Counting the levels of a harmonic trap with a Gaussian plug

In the continuum in three dimensions, H = −½∇² + V(r) (ħ = 1, unit mass), with V(r) = r²/2 + 20e^(−2r²). For E = 10, 7 and 5, limit the number N(ℓ) of levels below E with angular momentum ℓ, and the total Σ(2ℓ + 1)N(ℓ).

Limits and their constants are rounded outwards to the digits shown (lower ones down, upper ones up), before being turned into whole counts. The tables' limits and the percentages come from the printed numbers.

In t = ln r, N(ℓ) counts the levels of −d²/dt² − q below −λ², where λ = ℓ + ½ and q = r²(E − V)/0.5. At E = 10, q = 20r² − r⁴ − 40r²e^(−2r²), which peaks at r ≈ 3.2 and vanishes at 0.596 and 4.47. As q ≤ 100 ≤ 10.5², only ℓ ≤ 9 can count (Hardy). Each nodal interval needs its own share of ∫q₊^p dt, where q₊ = max(q, 0) (Bargmann for p = 1, otherwise Glaser–Martin–Grosse–Thirring):
∫q₊ dt ≈ 91.565, times 1/2, gives N ≤ 45.79/λ
∫q₊² dt ≈ 6525.1, times 3/16, gives N ≤ 1224/λ³
∫q₊⁴ dt ≈ 4.5569×10⁷, times 945/8192, gives N ≤ 5257000/λ⁷
Solvable wells in t, with y ∝ r^b, give both limits. Morse's c + A(2y − y²) has ⌈(√A − √(λ² − c))/|b| − ½⌉ levels. A negative count means none. Interval arithmetic proves:
(a) Aimed at ℓ = 0, y = (r/3.2)² allows q ≥ −11.24 + 110(2y − y²), so N ≥ ⌈4.744 − √(λ² + 11.24)/2⌉.
(b) Aimed at ℓ = 6, y = (r/3.2)² allows q ≤ 1.18 + 100(2y − y²), so N ≤ ⌈4.500 − √(λ² − 1.18)/2⌉ for λ² > 1.18.
(c) Aimed at ℓ = 0, y = (r/3.3)² allows q ≤ 110(2y − y²), so N ≤ ⌈4.745 − λ/2⌉.
The table has the three integral limits that depend on λ, which are to be rounded down, and the lettered ones, which are to be rounded up. Then come the range that all the limits prove, and the true N from a validated node count.
ℓ | p=1 | p=2 | p=4 | (a) | (b) | (c) | proved | N
0 | 91.6 | 9800 | 673000000 | 3.04 | none | 4.50 | 4–5 | 4
1 | 30.6 | 363 | 308000 | 2.90 | 3.99 | 3.995 | 3–4 | 4
2 | 18.4 | 78.4 | 8620 | 2.65 | 3.38 | 3.50 | 3–4 | 3
3 | 13.1 | 28.6 | 818 | 2.32 | 2.84 | 2.995 | 3 | 3
4 | 10.2 | 13.5 | 141 | 1.93 | 2.32 | 2.50 | 2–3 | 3
5 | 8.33 | 7.36 | 34.6 | 1.52 | 1.81 | 1.995 | 2 | 2
6 | 7.05 | 4.46 | 10.8 | 1.08 | 1.30 | 1.50 | 2 | 2
7 | 6.11 | 2.91 | 3.94 | 0.63 | 0.79 | 0.995 | 1 | 1
8 | 5.39 | 1.994 | 1.64 | 0.17 | 0.29 | 0.50 | 1 | 1
9 | 4.82 | 1.43 | 0.76 | −0.30 | −0.21 | −0.005 | 0 | 0
The total, 159, is bracketed by 4 + 9 + 15 + 21 + 18 + 22 + 26 + 15 + 17 = 147 and 5 + 12 + 20 + 21 + 27 + 22 + 26 + 15 + 17 = 165. For ℓ ≤ 9, Bargmann alone allows 882, and all the integrals 628. Numerically, as λ rises from ½, N drops at λ ≈ 2.26, 4.88, 6.99 and 9.00. These have Σλ ≈ 23.13 and Σλ³ ≈ 1198, which are 51% and 98% of their Lieb–Thirring limits, 45.79 and 1224.

At E = 7, q = 14r² − r⁴ − 40r²e^(−2r²), which peaks at r ≈ 2.6 and vanishes at 0.738 and 3.74. As q ≤ 49 ≤ 7.5², only ℓ ≤ 6 can count. The integrals are about 41.897, 1515.5 and 2595440, so N ≤ 20.95/λ, 284.2/λ³ and 299500/λ⁷.
(a) Aimed at ℓ = 0, y = (r/2.6)² allows q ≥ −9.28 + 58(2y − y²), so N ≥ ⌈3.307 − √(λ² + 9.28)/2⌉.
(b) Aimed at ℓ = 0, y = (r/2.8)² allows q ≤ 54(2y − y²), so N ≤ ⌈3.175 − λ/2⌉.
ℓ | p=1 | p=2 | p=4 | (a) | (b) | proved | N
0 | 41.9 | 2280 | 38400000 | 1.76 | 2.93 | 2–3 | 2
1 | 13.97 | 84.3 | 17600 | 1.60 | 2.43 | 2–3 | 2
2 | 8.38 | 18.2 | 491 | 1.33 | 1.93 | 2 | 2
3 | 5.99 | 6.63 | 46.6 | 0.98 | 1.43 | 1–2 | 2
4 | 4.66 | 3.12 | 8.02 | 0.58 | 0.93 | 1 | 1
5 | 3.81 | 1.71 | 1.97 | 0.16 | 0.43 | 1 | 1
6 | 3.23 | 1.04 | 0.62 | −0.29 | −0.07 | 0 | 0
The total, 52, is bracketed by 2 + 6 + 10 + 7 + 9 + 11 = 45 and 3 + 9 + 10 + 14 + 9 + 11 = 56.

At E = 5, q = 10r² − r⁴ − 40r²e^(−2r²), which peaks at r ≈ 2.2 and vanishes at 0.855 and 3.16. As q ≤ 25 ≤ 5.5², only ℓ ≤ 4 can count. The integrals are about 19.161, 366.23 and 167910, so N ≤ 9.581/λ, 68.67/λ³ and 19370/λ⁷.
(a) Aimed at ℓ = 3, y = (r/2.2)² allows q ≥ −10.1 + 35(2y − y²), so N ≥ ⌈2.458 − √(λ² + 10.1)/2⌉.
(b) Aimed at ℓ = 0, y = (r/2.3)² allows q ≥ −8.66 + 33(2y − y²), so N ≥ ⌈2.372 − √(λ² + 8.66)/2⌉.
(c) Aimed at ℓ = 0, y = (r/2.3)² allows q ≤ 26(2y − y²), so N ≤ ⌈2.050 − λ/2⌉.
ℓ | p=1 | p=2 | p=4 | (a) | (b) | (c) | proved | N
0 | 19.2 | 550 | 2480000 | 0.84 | 0.87 | 1.80 | 1–2 | 2
1 | 6.39 | 20.4 | 1140 | 0.70 | 0.72 | 1.30 | 1–2 | 1
2 | 3.84 | 4.40 | 31.8 | 0.43 | 0.44 | 0.80 | 1 | 1
3 | 2.74 | 1.61 | 3.02 | 0.09 | 0.08 | 0.30 | 1 | 1
4 | 2.13 | 0.76 | 0.52 | −0.30 | −0.32 | −0.20 | 0 | 0
The total, 17, is bracketed by 1 + 3 + 5 + 7 = 16 and 2 + 6 + 5 + 7 = 20.